Cutting an acyclic C₁₃H₁₅ anion into fragments: lower bounds in the Hubbard model

The neutral parent is C₁₃H₁₅, with the SMILES [CH2]C(=C)C=C([CH2])C(=CC=C)C([CH2])=C. Its 13 carbons, numbered in that order, have one π orbital each, and the 12 bonds are 1–2–3, 4–5–6, 7–8–9–10, 11–12, 2–4, 5–7, 7–11 and 11–13. The Hamiltonian is H = −t Σ hᵢⱼ + U Σ nᵢ↑nᵢ↓, where hᵢⱼ = Σσ (c†ᵢσ cⱼσ + h.c.) hops along a bond. Here t = 1 and U = 8, so energies are in units of t.

We bound E₀, the lowest energy of this finite lattice model with 14 π electrons, using interacting pieces of at most six atoms.

Bounds are rounded outwards (lower ones down, upper ones up, after a tiny safety margin that can shift even round values). Gaps and percentages come from the printed numbers.

From above, the best determinant found, with Sᶻ = 2, gives 4.006 and a matrix-product state of bond dimension 200 gives E₀ ≤ 2.615, with a hopping energy of −8.17. For a lower bound, put xᵢ = nᵢ − 1 and qᵢ = xᵢ²/2. Since Σxᵢ = 1, the on-site terms equal 8Σqᵢ + 4, and any multiple μ(Σxᵢ − 1) can be subtracted. If H is cut into pieces, E₀ is at least the sum of their lowest eigenvalues, each taken over all electron numbers N and spins S (Anderson's bound).

Start with the bonds. Each term is shared equally among those of the 12 pieces that contain it. Here μ = 3.6, which leaves a constant of 7.6. Like pieces share a row.

piece | how many | N, S | energy ≥
−h₁₂ + 8q₁ + (8/3)q₂ − 3.6x₁ − 1.2x₂ | 5 | 2, 0 | −0.775
−h₂₄ + (8/3)q₂ + 4q₄ − 1.2x₂ − 1.8x₄ | 3 | 2, 0 | −0.953
−h₅₇ + (8/3)(q₅ + q₇) − 1.2(x₅ + x₇) | 2 | 2, 0 | −1.071
−h₈₉ + 4(q₈ + q₉) − 1.8(x₈ + x₉) | 1 | 2, 0 | −0.829
−h₉,₁₀ + 4q₉ + 8q₁₀ − 1.8x₉ − 3.6x₁₀ | 1 | 3, 1/2 | −0.705

So E₀ ≥ 7.6 − 5×0.775 − 3×0.953 − 2×1.071 − 0.829 − 0.705 = −2.810. The pieces' ground states disagree: ⟨q₉⟩ is 0.073 in {8, 9} but 0.275 in {9, 10} (the symmetry-averaged trial state has 0.071). Moving a little of a term to the piece where it contributes the higher energy raises the sum.

The next table tunes the shares, then adds a free-electron piece that spans the whole graph (its minimum is −Σ|one-electron levels|), and then lets overlapping pieces trade terms Sᵢ·Sⱼ, xᵢxⱼ and longer hops that cancel in the sum. Each entry has its own tuned μ. A piece that lies inside a larger one is dropped.

pieces | how many | atoms in each | equal | tuned | free piece | trades | gap/hopping energy | seconds
bonds | 12 | 2 | −2.797 | −2.713 | −1.877 | −1.877 | 55% | 2.4
stars (an atom and its neighbours) | 7 | 3–4 | 1.194 | 1.893 | 1.893 | 1.900 | 8.8% | 3.7
connected triples | 15 | 3 | 0.353 | 0.821 | 0.821 | 0.837 | 22% | 6.6
connected sets of four | 19 | 4 | 0.225 | 1.999 | 1.999 | 2.024 | 7.2% | 18
bonds with all their neighbours | 6 | 4–6 | 1.203 | 2.241 | 2.241 | 2.291 | 4.0% | 22

For the bonds with all their neighbours, the three steps remove 74%, 0% and 4% of the equal shares' gap.

Here is a whole certificate on the bonds with all their neighbours, with the shares from the column “tuned” rounded. Here μ = 2.65, which leaves a constant of 6.65. A piece's slack is its mean in the trial state less its bound.

piece | copies | N, S | energy ≥ | slack
−(h₁₂ + h₂₃ + h₂₄) − 0.3h₄₅ + 8(q₁ + q₃) + 7.99q₂ + 5.37q₄ + 0.94q₅ − 2.65(x₁ + x₂ + x₃) − 1.74x₄ − 0.35x₅ | 1 | 6, 1 | −1.124 | 0.090
−0.01(h₄₅ + h₅₆) + 0.01(q₂ + q₇) + 0.04q₄ + 0.05q₅ + 0.07q₆ − 0.01x₄ − 0.02(x₅ + x₆) | 1 | 5, 1/2 or 5, 3/2 | −0.011 | 0.006
−0.69h₄₅ − 0.99h₅₆ − 0.8h₅₇ − 0.33h₇₈ − 0.22h₇,₁₁ + 2.59q₄ + 6.52q₅ + 7.93q₆ + 3.45q₇ + 1.23q₈ + 0.53q₁₁ − 0.9x₄ − 2.17x₅ − 2.63x₆ − 1.11x₇ − 0.35x₈ − 0.09x₁₁ | 1 | 7, 1/2 | −1.195 | 0.149
0.01q₈ | 1 | 1, 1/2 | −0.001 | 0.002
−0.2h₅₇ − 0.32h₇₈ − 0.78h₇,₁₁ − (h₁₁,₁₂ + h₁₁,₁₃) + 0.49q₅ + 3.36q₇ + 1.27q₈ + 7.47q₁₁ + 8(q₁₂ + q₁₃) − 0.11x₅ − 1.07x₇ − 0.37x₈ − 2.56x₁₁ − 2.65(x₁₂ + x₁₃) | 1 | 6, 0 | −1.175 | 0.078
−0.35h₇₈ − (h₈₉ + h₉,₁₀) + 1.18q₇ + 5.49q₈ + 8(q₉ + q₁₀) − 0.47x₇ − 1.93x₈ − 2.65(x₉ + x₁₀) | 1 | 5, 1/2 | −0.917 | 0.063

So E₀ ≥ 6.65 − 1.124 − 0.011 − 1.195 − 0.001 − 1.175 − 0.917 = 2.227. The slacks add up to 0.388, which is this certificate's gap, and 38% of that lies in the piece on {4, 5, 6, 7, 8, 11}. The best entry in the table of all the cuts gives 2.291 ≤ E₀ ≤ 2.615.